Classical spins with pseudo-dipolar terms on the honeycomb lattice, with J₁ and P₂

The infinite honeycomb lattice consists of the integer points (x, y) with x − y not divisible by 3, with metric R² = x² + xy + y². Each site has a classical unit vector S in three dimensions, and each pair of class 1 has the energy J₁ S·S′ and each pair of class 2 has the energy P₂(n·S)(n·S′). For the separation (x, y) from S to S′, n is the shortest integer vector along (x + y, −x, −y).

class | R² | example | pairs per site
1 | 1 | (1,0) to (0,1) | 3/2
2 | 3 | (2,0) to (0,1) | 3

Bound the ground-state energy per site, E₀, for (J₁, P₂) = (1, −2), (1, 2), (−4, 1) and (−2, 1).

Lower bounds given as decimals are rounded down. Gaps come from the printed bounds.

The Luttinger–Tisza method relaxes |S| = 1 on every site to ⟨|S|²⟩ = 1 on average. The energy is then a quadratic form in Fourier modes, so E₀ ≥ min λ(k), where λ is the lowest eigenvalue of Λ = ½ Σ M e^(ik·r), summed over the separations r from one sublattice to another, with M the matrix of a bond S·MS′. Here k·r = ux + vy, and the sublattices are those of (0,1) and (1,0). The nonzero upper entries are
Λ(1x,1x) = Λ(2x,2x) = P₂(cos(2u−v) + 4cos(u+v) + cos(u−2v))
Λ(1x,1y) = Λ(2x,2y) = −P₂(2cos(2u−v) + 2cos(u+v) − cos(u−2v))
Λ(1x,1z) = Λ(2x,2z) = P₂(cos(2u−v) − 2cos(u+v) − 2cos(u−2v))
Λ(1x,2x) = Λ(1y,2y) = Λ(1z,2z) = (1/2)J₁(e^(i(u−v)) + e^(iv) + e^(−iu))
Λ(1y,1y) = Λ(2y,2y) = P₂(4cos(2u−v) + cos(u+v) + cos(u−2v))
Λ(1y,1z) = Λ(2y,2z) = −P₂(2cos(2u−v) − cos(u+v) + 2cos(u−2v))
Λ(1z,1z) = Λ(2z,2z) = P₂(cos(2u−v) + cos(u+v) + 4cos(u−2v))

Symmetric points of the zone, with some exact eigenvalues, are:
k₁ = (0°, 0°): −3J₁/2, 3J₁/2, (18P₂ − 3J₁)/2 (×2), (3J₁ + 18P₂)/2 (×2)
k₂ = (120°, 0°): −9P₂/2 (×4), 0 (×2)
k₃ = (120°, 60°): (−J₁ − 18P₂)/2, (J₁ − 18P₂)/2, −J₁/2, J₁/2, (6P₂ − J₁)/2, (J₁ + 6P₂)/2

For (1, −2), the largest singular value of M is 1 in class 1 and 12 in class 2, so term by term E₀ ≥ −(3/2)·1 − 3·12 = −75/2.
In floating point, λ = −39/2, 0, −13/2 at the symmetric points. The least found is −39/2, at k₁. A grid of N steps along each reciprocal period misses at most B(2π/N)²/8, where B sums bounds on Λ's second derivatives in those phases. With B = 146/3, the grids N = 8, 64, 8192 (refined only where needed, in interval arithmetic) each have the least λ = −39/2, and so prove E₀ ≥ −23.3, −19.559, −19.5001, in 0.2 s.
Collinear spins with periods (1,1), (−1,2), pointing along [1,0,−1] at (1,0); [−1,0,1] at (0,1), have energies per site, coupling by coupling, of (−3/2, −18) and E = −39/2. So −19.5001 ≤ E₀ ≤ −39/2. Relative to the size of the upper bound, the gaps were 92% (terms) and 0.00051% (Luttinger–Tisza, all from the grid and rounding).

For (1, 2), the largest singular value of M is 1 in class 1 and 12 in class 2, so term by term E₀ ≥ −(3/2)·1 − 3·12 = −75/2.
Here λ = −3/2, −9, −37/2 at the symmetric points. The least found is −37/2, at k₃. With B = 146/3, the grids N = 8, 64, 8192 each have the least λ = −37/2, and so prove E₀ ≥ −22.3, −18.559, −18.5001, in 0.1 s.
Collinear spins with periods (1,1), (3,−3), pointing along [0,−1,1] at (1,0), (0,1); [0,1,−1] at (2,0), (0,2), have energies (−1/2, −18) and E = −37/2. So −18.5001 ≤ E₀ ≤ −37/2. The gaps were 103% (terms) and 0.00054% (Luttinger–Tisza, all from the grid and rounding).

For (−4, 1), the largest singular value of M is 4 in class 1 and 6 in class 2, so term by term E₀ ≥ −(3/2)·4 − 3·6 = −24.
Here λ = −6, −9/2, −11 at the symmetric points. The least found is −11, at k₃. With B = 80/3, the grids N = 8, 64, 8192 each have the least λ = −11, and so prove E₀ ≥ −13.1, −11.033, −11.0001, in 0.1 s.
Collinear spins with periods (1,1), (3,−3), pointing along [0,1,−1] at (1,0), (2,0); [0,−1,1] at (0,1), (0,2), have energies (−2, −9) and E = −11. So −11.0001 ≤ E₀ ≤ −11. The gaps were 118% (terms) and 0.00091% (Luttinger–Tisza, all from the grid and rounding).

For (−2, 1), the largest singular value of M is 2 in class 1 and 6 in class 2, so term by term E₀ ≥ −(3/2)·2 − 3·6 = −21.
Here λ = −3, −9/2, −10 at the symmetric points. The least found is −10, at k₃. With B = 76/3, the grids N = 8, 64, 8192 each have the least λ = −10, and so prove E₀ ≥ −12.0, −10.031, −10.0001.
Collinear spins with periods (1,1), (3,−3), pointing along [0,1,−1] at (1,0), (2,0); [0,−1,1] at (0,1), (0,2), have energies (−1, −9) and E = −10. So −10.0001 ≤ E₀ ≤ −10. The gaps were 110% (terms) and 0.0010% (Luttinger–Tisza, all from the grid and rounding).